Which operators carry a lower bound: 4 electrons in 4 orbitals of the methanethiolate ion with its C–H5 bond stretched to 2.40 Å

The methanethiolate ion (CH₃S⁻, SMILES C[S-]), with its C–H5 bond stretched from 1.10 to 2.40 Å. Bond lengths in Å: C–S 1.81. We keep 4 electrons in 4 localized RHF/def2-SVP orbitals, and freeze the other 22. Filled in the mean field: 1 = σ(C–S), 2 = σ(C–H5). Empty: 3 = σ*(S–C–H5), 4 = σ*(C–S).

Let a_p and b_p remove an up and a down electron from orbital p, and E_pq = a_p†a_q + b_p†b_q. Then H = Σ h_pq E_pq + ½ Σ (pq|rs) (E_pq E_rs − δ_qr E_ps) is defined by these rounded integrals, with h_pq = h_qp and (pq|rs) = (qp|rs) = (rs|pq). Any others are set to zero. That can drop small repulsion integrals, apart from their mean field, which we add to h. With that and the rounding, this H is only a model of the active space. Energies are in millihartree.
h11 = −1613, h22 = −1016, h33 = −1033, h44 = −824, h12 = 1, h13 = 2, h14 = −131, h23 = −108, h24 = −20, h34 = −59
(11|11) = 624, (11|22) = 244, (11|33) = 399, (11|44) = 522, (22|22) = 428, (22|33) = 338, (22|44) = 230, (33|33) = 437, (33|44) = 374, (44|44) = 492
(12|12) = 8, (13|13) = 22, (14|14) = 124, (23|23) = 105, (24|24) = 8, (34|34) = 24
(11|12) = −18, (11|13) = −14, (11|14) = 54, (11|23) = 95, (11|24) = 22, (11|34) = −20, (22|12) = 15, (22|13) = 4, (22|14) = 39, (22|23) = −72, (22|24) = −16, (22|34) = 18, (33|12) = 3, (33|13) = −5, (33|14) = 82, (33|23) = 55, (33|24) = 2, (33|34) = −4, (44|12) = −12, (44|13) = −4, (44|14) = 30, (44|23) = 86, (44|24) = 22, (44|34) = −12
(12|13) = 10, (12|14) = 8, (12|23) = −4, (12|24) = 2, (12|34) = 11, (13|14) = −10, (13|24) = 8, (13|34) = 17, (14|23) = 33, (14|24) = −5, (14|34) = −2, (23|24) = 15, (23|34) = −11, (24|34) = 7

E₀ is the lowest energy of this finite-basis H for N↑ = 2 up and N↓ = 2 down electrons. Write u_p = a_p†a_p and d_p = b_p†b_p for the occupations. ⟨H⟩ is linear in the moments, the expectation values of normal-ordered products, which make up the reduced density matrices (RDMs). As H is real, we can take the state to be real, so that a product and its adjoint have the same moment. We also average every state over exchanging up and down, so that ⟨d1⟩ = ⟨u1⟩ and so on. Minimizing ⟨H⟩ over all values of the moments that meet a chosen set of necessary conditions is a semidefinite program, and gives a lower bound (the variational 2-RDM method, or bootstrap).

The N-representability conditions that we impose are:
- Sum rules: ⟨(N↑ − 2)X⟩ = ⟨(N↓ − 2)X⟩ = 0, where X is 1, a_p†a_q or b_p†b_q.
- The square O†O has ⟨O†O⟩ ≥ 0 for every real combination O of the operators in a chosen basis, so that their moment matrix ⟨A†B⟩ is positive semidefinite. It has a block for each way of changing N↑ and N↓, up to exchanging them: a†a (with b†b and 1), a†b, aa, ba, a†a†, a†b†, a and a†. Complete blocks give the P (pair), Q (hole pair) and G (particle–hole) conditions.

For a cubic operator O, the three-body terms cancel in the anticommutator {O†, O} = O†O + OO†, which we take as its square. So ⟨{O†, O}⟩ ≥ 0 is one more condition on the same moments (Erdahl). Cubic operators in the basis get blocks of their own, with entries ⟨{A†, B}⟩. The blocks are a†aa (with b†ba) and b†aa, which if complete give the T2 condition, and aaa and baa, which give T1.

This H is small enough to diagonalize, so we do that first. To make a trial state, we take the main kets of the exact lowest state, and optimize and round their amplitudes. This trial state, which we don't normalize, gives an upper bound. In its kets, pq creates the singlet pair a_p†b_q† + a_q†b_p†, and pp creates a_p†b_p†.
ψ = 1000|11 22⟩ − 232|11 33⟩ + 102|11 23⟩ − 87|22 44⟩ − 45|11 34⟩ + 22|11 24⟩ + 22|33 44⟩ + 17|12 34⟩ − 15|14 23⟩ − 14|22 33⟩ + 13|14 33⟩ − 11|11 44⟩ − 10|23 44⟩ − 9|14 22⟩ + 5|22 34⟩ − 3|12 44⟩
Its energy is U ≈ −3286.076, and its correlation energy, counted from its first ket, is 40. The orbitals hold 1.98, 1.87, 0.13 and 0.02 electrons. By the gap we mean U minus the lower bound, and by a gain or loss a rise or fall of the lower bound. We also use E₀ to judge our progress and decide when to stop.

With every linear and quadratic operator in the basis the gap is 1.307, and we keep those throughout. We start with all 140 cubic operators as well. The bound is then −3286.095, and the gap is 0.019. The question is which of our operators the bound needs, if we let the gap grow to a limit of about 0.81. Choices are made before rounding, and ties or very near ties are broken arbitrarily. Gains, losses and computed bounds follow from the rounded gaps, so a very small gain or loss shows as zero. Moments, matrix entries, weights and other diagnostics are each rounded from unrounded values, so they can disagree in the last digits, or show as zero when small. Numbers are computed in floating point unless they are called proved. Proved bounds are rounded outwards, and the windows between them come from the printed numbers, as do percentages. By the minimizer we mean the optimal moments, taken near their analytic centre if they aren't unique.

block | operators | gap without it | gap with no other cubic block
a†aa | 88 | 0.062 | 0.020
b†aa | 24 | 0.019 | 0.062
aaa | 4 | 0.019 | 1.307
baa | 24 | 0.019 | 0.062

To make the search smaller, we first try removing each whole block, largest first, and do so unless the total loss would be too great. That removes blocks a†aa, aaa and baa, which leaves a gap of 0.062. We then try removing each operator in turn, and drop b2†a4a1, b2†a4a2 and b4†a2a1, which add little. That leaves a gap of 0.064. From here we remove one operator at a time. Removing an operator is like adding an infinite ε to its diagonal entry in the moment matrix. As ε grows, the bound falls at the rate Z, the operator's diagonal entry in the certificate's Gram matrix. But Z shrinks as other operators take over, at first over the range r = −Z/(dZ/dε). So Zr is a rough guide to the loss. It is usually too low, and far too low if the others can't take over fully. One extra solve gives Z and r for every operator, from the interior-point solver's Hessian on the central path at a barrier weight of gap/200. The first time, we try every removal by solving again. After that we try the four with the least Zr, five at random, and those that lost least when last tried. We take the one that loses least, and the tables show it with a random sample of the others that we tried.

Next we remove b2†a3a2, which leaves a gap of 0.065.

With 20 operators left, the gap is 0.065. We try 15 removals, and show 7.
operator | Z | r | Zr | loss
b1†a3a1 | 199 | 0.000039 | 0.008 | 0.040
b1†a4a1 | 207 | 0.000026 | 0.005 | 0.022
b1†a3a2 | 109 | 0.000030 | 0.003 | 0.006
b2†a3a1 | 13 | 0.00045 | 0.006 | 0.022
b3†a4a1 | 248 | 0.000025 | 0.006 | 0.009
b3†a4a3 | 97 | 0.000053 | 0.005 | 0.009
b4†a3a1 | 5.4 | 0.00038 | 0.002 | 0.004
We remove b4†a3a1, which takes two electrons from σ(C–S) and σ*(S–C–H5) and puts one into σ*(C–S).

With 19 operators left, the gap is 0.069. We try 10 removals, and show 6.
operator | Z | r | Zr | loss
b1†a2a1 | 211 | 0.000049 | 0.010 | 0.074
b1†a3a2 | 138 | 0.000052 | 0.007 | 0.016
b2†a4a3 | 0.70 | 0.010 | 0.007 | 0.010
b3†a4a3 | 81 | 0.000078 | 0.006 | 0.007
b4†a3a2 | 270 | 0.000026 | 0.007 | 0.029
b4†a4a2 | 261 | 0.000079 | 0.021 | 0.073
We remove b3†a4a3, which takes two electrons from σ*(S–C–H5) and σ*(C–S) and puts one into σ*(S–C–H5). That makes b3†a3a1 matter more: its loss rises from 0.080 to 0.124.

With 18 operators left, the gap is 0.076. We try 8 removals.
operator | Z | r | Zr | loss
b1†a3a1 | 104 | 0.000061 | 0.006 | 0.062
b1†a3a2 | 130 | 0.00011 | 0.014 | 0.032
b1†a4a2 | 9.2 | 0.0023 | 0.021 | 0.072
b2†a2a1 | 107 | 0.00019 | 0.020 | 0.081
b2†a4a3 | 0.38 | 0.025 | 0.010 | 0.015
b3†a4a1 | 261 | 0.000075 | 0.020 | 0.055
b3†a3a2 | 100 | 0.000033 | 0.003 | 0.008
b4†a4a1 | 67 | 0.000078 | 0.005 | 0.009
We remove b3†a3a2, which takes two electrons from σ(C–H5) and σ*(S–C–H5) and puts one into σ*(S–C–H5).
The new minimizer has this moment matrix. For A = b3†a3a2, B = b1†a2a1, C = b1†a3a1 and D = b2†a4a3,
⟨{A†, A}⟩ = ⟨u3⟩ + ⟨u2u3⟩ − ⟨u2d3⟩ − ⟨u3d3⟩ = 0.002455
⟨{A†, B}⟩ = ⟨a1†b3†b1a3⟩ = −0.000594, ⟨{B†, B}⟩ = ⟨u1⟩ + ⟨u1u2⟩ − ⟨u1d1⟩ − ⟨u1d2⟩ = 0.00068
⟨{A†, C}⟩ = −⟨a1†b2†b1a3⟩ = 0.00033, ⟨{B†, C}⟩ = ⟨u1a2†a3⟩ − ⟨d1a2†a3⟩ = 0.00037, ⟨{C†, C}⟩ = ⟨u1⟩ + ⟨u1u3⟩ − ⟨u1d1⟩ − ⟨u1d3⟩ = 0.0022
⟨{A†, D}⟩ = ⟨a2†b2†b4a3⟩ = −0.04151, ⟨{B†, D}⟩ = 0, ⟨{C†, D}⟩ = ⟨a1†b2†b1a4⟩ = 0.0000, ⟨{D†, D}⟩ = ⟨u2⟩ − ⟨u2d3⟩ − ⟨u2d4⟩ + ⟨u3u4⟩ = 0.916
So O = A + 0.9B − 0.3C + 0.05D has ⟨{O†, O}⟩ = −0.00012, against 0.000044 in ψ.

With 17 operators left, the gap is 0.084. We try 13 removals, and show 8.
operator | Z | r | Zr | loss
b1†a2a1 | 266 | 0.00016 | 0.043 | 0.134
b1†a3a1 | 63 | 0.00021 | 0.013 | 0.085
b1†a4a1 | 271 | 0.00016 | 0.043 | 0.088
b2†a4a3 | 0.22 | 0.038 | 0.008 | 0.023
b3†a3a1 | 158 | 0.0012 | 0.19 | 0.144
b3†a4a1 | 279 | 0.00016 | 0.045 | 0.069
b4†a4a1 | 63 | 0.00051 | 0.032 | 0.070
b4†a4a3 | 191 | 0.00012 | 0.023 | 0.086
We remove b2†a4a3, which takes two electrons from σ*(S–C–H5) and σ*(C–S) and puts one into σ(C–H5).
The new minimizer has ⟨u3d4⟩ = 0.0041 (0.0038 in ψ). For A = b4†a3a2, B = b3†a4a2, C = b4†a4a2 and D = b2†a4a3,
⟨{A†, A}⟩ = ⟨u4⟩ + ⟨u2u3⟩ − ⟨u2d4⟩ − ⟨u3d4⟩ = 0.000324
⟨{A†, B}⟩ = −⟨a3†b3†b4a4⟩ = −0.003496, ⟨{B†, B}⟩ = ⟨u3⟩ + ⟨u2u4⟩ − ⟨u2d3⟩ − ⟨u3d4⟩ = 0.05604
⟨{A†, C}⟩ = ⟨u2a3†a4⟩ − ⟨d4a3†a4⟩ = −0.00030, ⟨{B†, C}⟩ = ⟨a3†a4⟩ − ⟨d2a3†a4⟩ − ⟨d4a3†a4⟩ = 0.01015, ⟨{C†, C}⟩ = ⟨u4⟩ + ⟨u2u4⟩ − ⟨u2d4⟩ − ⟨u4d4⟩ = 0.0041
⟨{A†, D}⟩ = ⟨a2†b2†b4a4⟩ = −0.01018, ⟨{B†, D}⟩ = −⟨a2†b2†b3a3⟩ = 0.2154, ⟨{C†, D}⟩ = −⟨a2†b2†b4a3⟩ = 0.0405, ⟨{D†, D}⟩ = ⟨u2⟩ − ⟨u2d3⟩ − ⟨u2d4⟩ + ⟨u3u4⟩ = 0.917
So O = A + 0.2B − 0.1C − 0.03D has ⟨{O†, O}⟩ = −0.000044, against 0.000021 in ψ.

With 16 operators left, the gap is 0.107. We try 10 removals, and show 7.
operator | Z | r | Zr | loss
b1†a2a1 | 313 | 0.00046 | 0.14 | 0.166
b1†a3a1 | 78 | 0.00025 | 0.020 | 0.110
b1†a3a2 | 156 | 0.00020 | 0.031 | 0.093
b1†a4a2 | 13 | 0.0045 | 0.059 | 0.194
b2†a2a1 | 158 | 0.00088 | 0.14 | 0.117
b4†a4a1 | 62 | 0.00068 | 0.042 | 0.080
b4†a4a3 | 144 | 0.00025 | 0.036 | 0.084
We remove b4†a4a1, which takes two electrons from σ(C–S) and σ*(C–S) and puts one into σ*(C–S).

With 15 operators left, the gap is 0.187. We try 9 removals, and show 6.
operator | Z | r | Zr | loss
b1†a3a1 | 32 | 0.00040 | 0.013 | 0.049
b1†a4a1 | 330 | 0.00041 | 0.14 | 0.182
b1†a3a2 | 165 | 0.00021 | 0.035 | 0.080
b4†a3a2 | 222 | 0.00023 | 0.051 | 0.083
b4†a4a2 | 337 | 0.0021 | 0.71 | 0.262
b4†a4a3 | 168 | 0.00028 | 0.047 | 0.083
We remove b1†a3a1, which takes two electrons from σ(C–S) and σ*(S–C–H5) and puts one into σ(C–S). That makes b4†a4a2 matter more: its loss rises from 0.262 to 0.423.
The new minimizer has ⟨u1a2†a3⟩ = 0.0713 (0.0709 in ψ; coefficient 340 in ⟨H⟩, counting every term with this moment) and ⟨u3d4⟩ = 0.0042 (0.0038 in ψ). For A = b4†a4a3, B = b1†a2a1, C = b1†a3a1 and D = b3†a4a2,
⟨{A†, A}⟩ = ⟨u4⟩ + ⟨u3u4⟩ − ⟨u3d4⟩ − ⟨u4d4⟩ = 0.00105
⟨{A†, B}⟩ = 0, ⟨{B†, B}⟩ = ⟨u1⟩ + ⟨u1u2⟩ − ⟨u1d1⟩ − ⟨u1d2⟩ = 0.00064
⟨{A†, C}⟩ = ⟨a1†b4†b1a4⟩ = 0.00116, ⟨{B†, C}⟩ = ⟨u1a2†a3⟩ − ⟨d1a2†a3⟩ = 0.00085, ⟨{C†, C}⟩ = ⟨u1⟩ + ⟨u1u3⟩ − ⟨u1d1⟩ − ⟨u1d3⟩ = 0.00242
⟨{A†, D}⟩ = −⟨a2†b4†b3a3⟩ = 0.0045, ⟨{B†, D}⟩ = ⟨a1†b3†b1a4⟩ = 0.0001, ⟨{C†, D}⟩ = 0, ⟨{D†, D}⟩ = ⟨u3⟩ + ⟨u2u4⟩ − ⟨u2d3⟩ − ⟨u3d4⟩ = 0.056
So O = A + 0.8B − 0.7C − 0.1D has ⟨{O†, O}⟩ = −0.00029, against 0.00023 in ψ.

With 14 operators left, the gap is 0.236. We try 8 removals, and show 7.
operator | Z | r | Zr | loss
b1†a2a1 | 282 | 0.00057 | 0.16 | 0.119
b1†a3a2 | 131 | 0.00022 | 0.029 | 0.069
b1†a4a2 | 10 | 0.0081 | 0.081 | 0.143
b1†a4a3 | 0.30 | 0.42 | 0.13 | 0.210
b3†a4a2 | 33 | 0.021 | 0.69 | 0.422
b4†a3a2 | 155 | 0.00023 | 0.036 | 0.066
b4†a4a3 | 150 | 0.00023 | 0.035 | 0.060
We remove b4†a4a3, which takes two electrons from σ*(S–C–H5) and σ*(C–S) and puts one into σ*(C–S).
The new minimizer has ⟨u3d4⟩ = 0.0046 (0.0038 in ψ) and ⟨a1†b4†b2a4⟩ = 0.00080 (0.00051 in ψ; coefficient −20 in ⟨H⟩). For A = b4†a4a3, B = b1†a3a2, C = b4†a4a2 and D = b3†a4a2,
⟨{A†, A}⟩ = ⟨u4⟩ + ⟨u3u4⟩ − ⟨u3d4⟩ − ⟨u4d4⟩ = 0.001041
⟨{A†, B}⟩ = ⟨a1†b4†b2a4⟩ = 0.000801, ⟨{B†, B}⟩ = ⟨u1⟩ − ⟨u1d2⟩ − ⟨u1d3⟩ + ⟨u2u3⟩ = 0.00260
⟨{A†, C}⟩ = ⟨u4a2†a3⟩ − ⟨d4a2†a3⟩ = 0.000444, ⟨{B†, C}⟩ = −⟨a1†b4†b3a4⟩ = 0.00144, ⟨{C†, C}⟩ = ⟨u4⟩ + ⟨u2u4⟩ − ⟨u2d4⟩ − ⟨u4d4⟩ = 0.00420
⟨{A†, D}⟩ = −⟨a2†b4†b3a3⟩ = 0.00475, ⟨{B†, D}⟩ = −⟨a1†b4†b3a3⟩ = 0.00004, ⟨{C†, D}⟩ = ⟨a3†a4⟩ − ⟨d2a3†a4⟩ − ⟨d4a3†a4⟩ = 0.01011, ⟨{D†, D}⟩ = ⟨u3⟩ + ⟨u2u4⟩ − ⟨u2d3⟩ − ⟨u3d4⟩ = 0.0555
So O = A − 0.6B + 0.5C − 0.18D has ⟨{O†, O}⟩ = −0.000077, against 0.00054 in ψ.

With 13 operators left, the gap is 0.296. We try 9 removals, and show 8.
operator | Z | r | Zr | loss
b1†a2a1 | 364 | 0.0016 | 0.58 | 0.177
b1†a4a1 | 261 | 0.00066 | 0.17 | 0.213
b1†a3a2 | 149 | 0.00021 | 0.031 | 0.098
b1†a4a3 | 0.23 | 0.45 | 0.10 | 0.179
b2†a2a1 | 81 | 0.00072 | 0.058 | 0.097
b3†a3a1 | 140 | 0.0037 | 0.52 | 0.324
b3†a4a1 | 343 | 0.00083 | 0.28 | 0.138
b4†a3a2 | 60 | 0.00026 | 0.016 | 0.041
We remove b4†a3a2, which takes two electrons from σ(C–H5) and σ*(S–C–H5) and puts one into σ*(C–S).
The new minimizer has ⟨u3d4⟩ = 0.0046 (0.0038 in ψ). For A = b4†a3a2, B = b1†a2a1, C = b4†a4a2 and D = b3†a4a2,
⟨{A†, A}⟩ = ⟨u4⟩ + ⟨u2u3⟩ − ⟨u2d4⟩ − ⟨u3d4⟩ = 0.00021
⟨{A†, B}⟩ = ⟨a1†b3†b1a4⟩ = −0.00014, ⟨{B†, B}⟩ = ⟨u1⟩ + ⟨u1u2⟩ − ⟨u1d1⟩ − ⟨u1d2⟩ = 0.00063
⟨{A†, C}⟩ = ⟨u2a3†a4⟩ − ⟨d4a3†a4⟩ = −0.00007, ⟨{B†, C}⟩ = ⟨a1†b4†b1a4⟩ = 0.00112, ⟨{C†, C}⟩ = ⟨u4⟩ + ⟨u2u4⟩ − ⟨u2d4⟩ − ⟨u4d4⟩ = 0.0043
⟨{A†, D}⟩ = −⟨a3†b3†b4a4⟩ = −0.0033, ⟨{B†, D}⟩ = ⟨a1†b3†b1a4⟩ = −0.0001, ⟨{C†, D}⟩ = ⟨a3†a4⟩ − ⟨d2a3†a4⟩ − ⟨d4a3†a4⟩ = 0.0101, ⟨{D†, D}⟩ = ⟨u3⟩ + ⟨u2u4⟩ − ⟨u2d3⟩ − ⟨u3d4⟩ = 0.056
So O = A + 0.7B − 0.5C + 0.15D has ⟨{O†, O}⟩ = −0.00058, against 0.000056 in ψ.

With 12 operators left, the gap is 0.337. We try 7 removals, and show 6.
operator | Z | r | Zr | loss
b1†a3a2 | 148 | 0.00022 | 0.033 | 0.089
b1†a4a3 | 0.21 | 0.44 | 0.092 | 0.163
b2†a2a1 | 69 | 0.00073 | 0.050 | 0.093
b2†a3a1 | 22 | 0.0072 | 0.16 | 0.192
b3†a4a1 | 324 | 0.00073 | 0.24 | 0.143
b4†a4a2 | 265 | 0.0021 | 0.56 | 0.355
We remove b1†a3a2, which takes two electrons from σ(C–H5) and σ*(S–C–H5) and puts one into σ(C–S). That makes b3†a4a1 matter more: its loss rises from 0.143 to 0.223.
The new minimizer has ⟨a1†b1†b2a2⟩ = 0.0043 (0.0034 in ψ; coefficient 16 in ⟨H⟩). For A = b1†a3a2, B = b1†a4a1, C = b1†a4a2 and D = b2†a3a1,
⟨{A†, A}⟩ = ⟨u1⟩ − ⟨u1d2⟩ − ⟨u1d3⟩ + ⟨u2u3⟩ = 0.00232
⟨{A†, B}⟩ = ⟨a1†a4†a3a2⟩ = −0.00027, ⟨{B†, B}⟩ = ⟨u1⟩ + ⟨u1u4⟩ − ⟨u1d1⟩ − ⟨u1d4⟩ = 0.0007
⟨{A†, C}⟩ = −⟨d1a3†a4⟩ + ⟨u2a3†a4⟩ = −0.0124, ⟨{B†, C}⟩ = −⟨d1a1†a2⟩ + ⟨u4a1†a2⟩ = 0.0014, ⟨{C†, C}⟩ = ⟨u1⟩ − ⟨u1d2⟩ − ⟨u1d4⟩ + ⟨u2u4⟩ = 0.066
⟨{A†, D}⟩ = −⟨a1†b1†b2a2⟩ = −0.0043, ⟨{B†, D}⟩ = −⟨a1†b3†b4a2⟩ = 0.0056, ⟨{C†, D}⟩ = 0, ⟨{D†, D}⟩ = ⟨u2⟩ + ⟨u1u3⟩ − ⟨u1d2⟩ − ⟨u2d3⟩ = 0.057
So O = A − 0.6B + 0.2C + 0.1D has ⟨{O†, O}⟩ = −0.00072, against 0.000054 in ψ.

With 11 operators left, the gap is 0.426. We try 9 removals, and show 6.
operator | Z | r | Zr | loss
b1†a2a1 | 325 | 0.0020 | 0.65 | 0.236
b1†a4a2 | 2.8 | 0.033 | 0.092 | 0.156
b1†a4a3 | 0.23 | 0.48 | 0.11 | 0.226
b2†a2a1 | 69 | 0.00074 | 0.051 | 0.115
b2†a3a1 | 21 | 0.0073 | 0.15 | 0.201
b3†a3a1 | 133 | 0.0039 | 0.52 | 0.367
We remove b2†a2a1, which takes two electrons from σ(C–S) and σ(C–H5) and puts one into σ(C–H5).
The new minimizer has ⟨a1†b3†b4a2⟩ = −0.0059 (−0.0048 in ψ; coefficient 44 in ⟨H⟩) and ⟨d2a2†a3⟩ = 0.0954 (0.0946 in ψ; coefficient −288 in ⟨H⟩). For A = b2†a2a1, B = b1†a4a1 and C = b2†a3a1,
⟨{A†, A}⟩ = ⟨u2⟩ + ⟨u1u2⟩ − ⟨u1d2⟩ − ⟨u2d2⟩ = 0.01021
⟨{A†, B}⟩ = −⟨a1†b2†b4a2⟩ = −0.00206, ⟨{B†, B}⟩ = ⟨u1⟩ + ⟨u1u4⟩ − ⟨u1d1⟩ − ⟨u1d4⟩ = 0.0007
⟨{A†, C}⟩ = ⟨u1a2†a3⟩ − ⟨d2a2†a3⟩ = −0.02428, ⟨{B†, C}⟩ = −⟨a1†b3†b4a2⟩ = 0.0059, ⟨{C†, C}⟩ = ⟨u2⟩ + ⟨u1u3⟩ − ⟨u1d2⟩ − ⟨u2d3⟩ = 0.0572
So O = A − 0.8B + 0.5C has ⟨{O†, O}⟩ = −0.00075, against 0.00054 in ψ.

With 10 operators left, the gap is 0.541. We try 6 removals.
operator | Z | r | Zr | loss
b1†a4a2 | 2.6 | 0.032 | 0.083 | 0.142
b1†a4a3 | 0.22 | 0.44 | 0.10 | 0.201
b2†a3a1 | 15 | 0.0061 | 0.092 | 0.123
b3†a2a1 | 1.1 | 0.073 | 0.080 | 0.125
b3†a4a2 | 20 | 0.028 | 0.56 | 0.418
b4†a4a2 | 237 | 0.0029 | 0.69 | 0.427
We remove b2†a3a1, which takes two electrons from σ(C–S) and σ*(S–C–H5) and puts one into σ(C–H5). That makes b3†a2a1 matter more: its loss rises from 0.125 to 0.292.
The new minimizer has ⟨a1†b3†b4a2⟩ = −0.0071 (−0.0048 in ψ; coefficient 44 in ⟨H⟩). For A = b1†a4a1, B = b2†a3a1 and C = b3†a2a1,
⟨{A†, A}⟩ = ⟨u1⟩ + ⟨u1u4⟩ − ⟨u1d1⟩ − ⟨u1d4⟩ = 0.00066
⟨{A†, B}⟩ = −⟨a1†b3†b4a2⟩ = 0.0071, ⟨{B†, B}⟩ = ⟨u2⟩ + ⟨u1u3⟩ − ⟨u1d2⟩ − ⟨u2d3⟩ = 0.0553
⟨{A†, C}⟩ = −⟨a1†b2†b4a3⟩ = 0.0232, ⟨{B†, C}⟩ = −⟨a2†b2†b3a3⟩ = 0.215, ⟨{C†, C}⟩ = ⟨u3⟩ + ⟨u1u2⟩ − ⟨u1d3⟩ − ⟨u2d3⟩ = 0.92
So O = A − 0.3B + 0.05C has ⟨{O†, O}⟩ = −0.00045, against 0.00033 in ψ.

With 9 operators left, the gap is 0.664. We try 7 removals, and show 6.
operator | Z | r | Zr | loss
b1†a4a1 | 230 | 0.00074 | 0.17 | 0.099
b1†a4a2 | 2.8 | 0.032 | 0.090 | 0.156
b1†a4a3 | 0.24 | 0.41 | 0.10 | 0.203
b3†a3a1 | 108 | 0.0043 | 0.46 | 0.321
b3†a4a1 | 328 | 0.0010 | 0.33 | 0.196
b4†a4a2 | 244 | 0.0028 | 0.68 | 0.418
We remove b1†a4a1, which takes two electrons from σ(C–S) and σ*(C–S) and puts one into σ(C–S).

Every removal that we try now would take the gap past our limit, so we stop. A check of all the removals shows that the cheapest, of b3†a4a1, would raise it to 0.936. We end with these 8 cubic operators, for which the bound is −3286.839 and the gap is 0.763:
Block b†aa: b1†a2a1, b1†a4a2, b1†a4a3, b3†a2a1, b3†a3a1, b3†a4a1, b3†a4a2, b4†a4a2

Losses don't add. Two operators that can stand in for each other lose more together than the sum, and two that need each other lose less. We try all 28 pairs that share an orbital or a block. These are the three that lose most relative to the sum, the two that lose least, and three more at random:
A | B | without A | without B | without both
b1†a2a1 | b1†a4a2 | 0.220 | 0.177 | 0.300
b1†a2a1 | b3†a2a1 | 0.220 | 0.320 | 0.433
b1†a4a2 | b3†a4a1 | 0.177 | 0.173 | 0.348
b1†a4a3 | b3†a4a1 | 0.235 | 0.173 | 0.317
b3†a2a1 | b3†a4a1 | 0.320 | 0.173 | 0.473
b3†a3a1 | b3†a4a1 | 0.321 | 0.173 | 0.482
b3†a3a1 | b3†a4a2 | 0.321 | 0.398 | 0.401
b3†a4a2 | b4†a4a2 | 0.398 | 0.400 | 0.406

For comparison, a greedy search upwards from no cubic operators picks these, with the gap after each: b1†a4a1 and b2†a3a1 → 1.106; b2†a4a3, b3†a3a1, b3†a4a2, b4†a3a1 and b4†a4a1 → 0.862; b4†a3a2 → 0.761.

The dual solution is a certificate: it writes ⟨H⟩ as the bound plus nonnegative terms, such as weighted squares. A term's slack is its value in ψ, so the slacks add up to the gap and show where the bound, or ψ, falls short. In a tight certificate, an operator's square can therefore have a large weight only if the operator nearly annihilates ψ. A certificate's split into squares isn't unique, so squares that we quote in different places can come from different splits.

The sum-of-squares certificate for the conditions that we chose, rounded to rational numbers and verified in exact arithmetic, proves E₀ ≥ −3286.840. These are some of its main squares:
weight | operator | slack
236 | a2†b2† − 0.31 a2†b3† − 0.31 a3†b2† + 0.17 a3†b3† + … | 0.01
176 | d2 + 0.96 d3 + 0.62 u2 − 1.54 + … | 0.15
125 | u3 + 0.9 u2 + 0.32 b1†b4 − 0.87 + … | 0.10
394 | b1†a2a1 − 0.08 b4†a4a2 + 0.06 b1†a4a2 − 0.06 b3†a3a1 + … | 0.04
373 | b3†a4a1 − 0.14 b3†a3a1 − 0.03 b3†a4a2 + … | 0.05
280 | b4†a4a2 − 0.63 b3†a3a1 − 0.29 b3†a4a2 + 0.08 b1†a4a2 + … | 0.01
To see why d2 and the constant go together, note that d2|11 22⟩ = |11 22⟩. So this ket of ψ is annihilated by d2 − 1. Its square averages to 0.065 in ψ, against 0.93 for d2 alone.
Note that u2|11 22⟩ = |11 22⟩. So this ket of ψ is annihilated by u2 − 1. Its square averages to 0.065 in ψ, against 0.93 for u2 alone.
Since b3†a4a1 takes an electron from the nearly empty σ*(C–S), and its adjoint puts an electron into the nearly full σ(C–S), both nearly annihilate ψ, and its square averages to only 0.0007 there.

With the trial state, we have proved −3286.840 ≤ E₀ ≤ −3286.075, a window of 0.765, or 1.9% of ψ's correlation energy. Our earlier diagonalization gave E₀ ≈ −3286.095, so the lower bound is off by 0.745 and the upper by 0.020.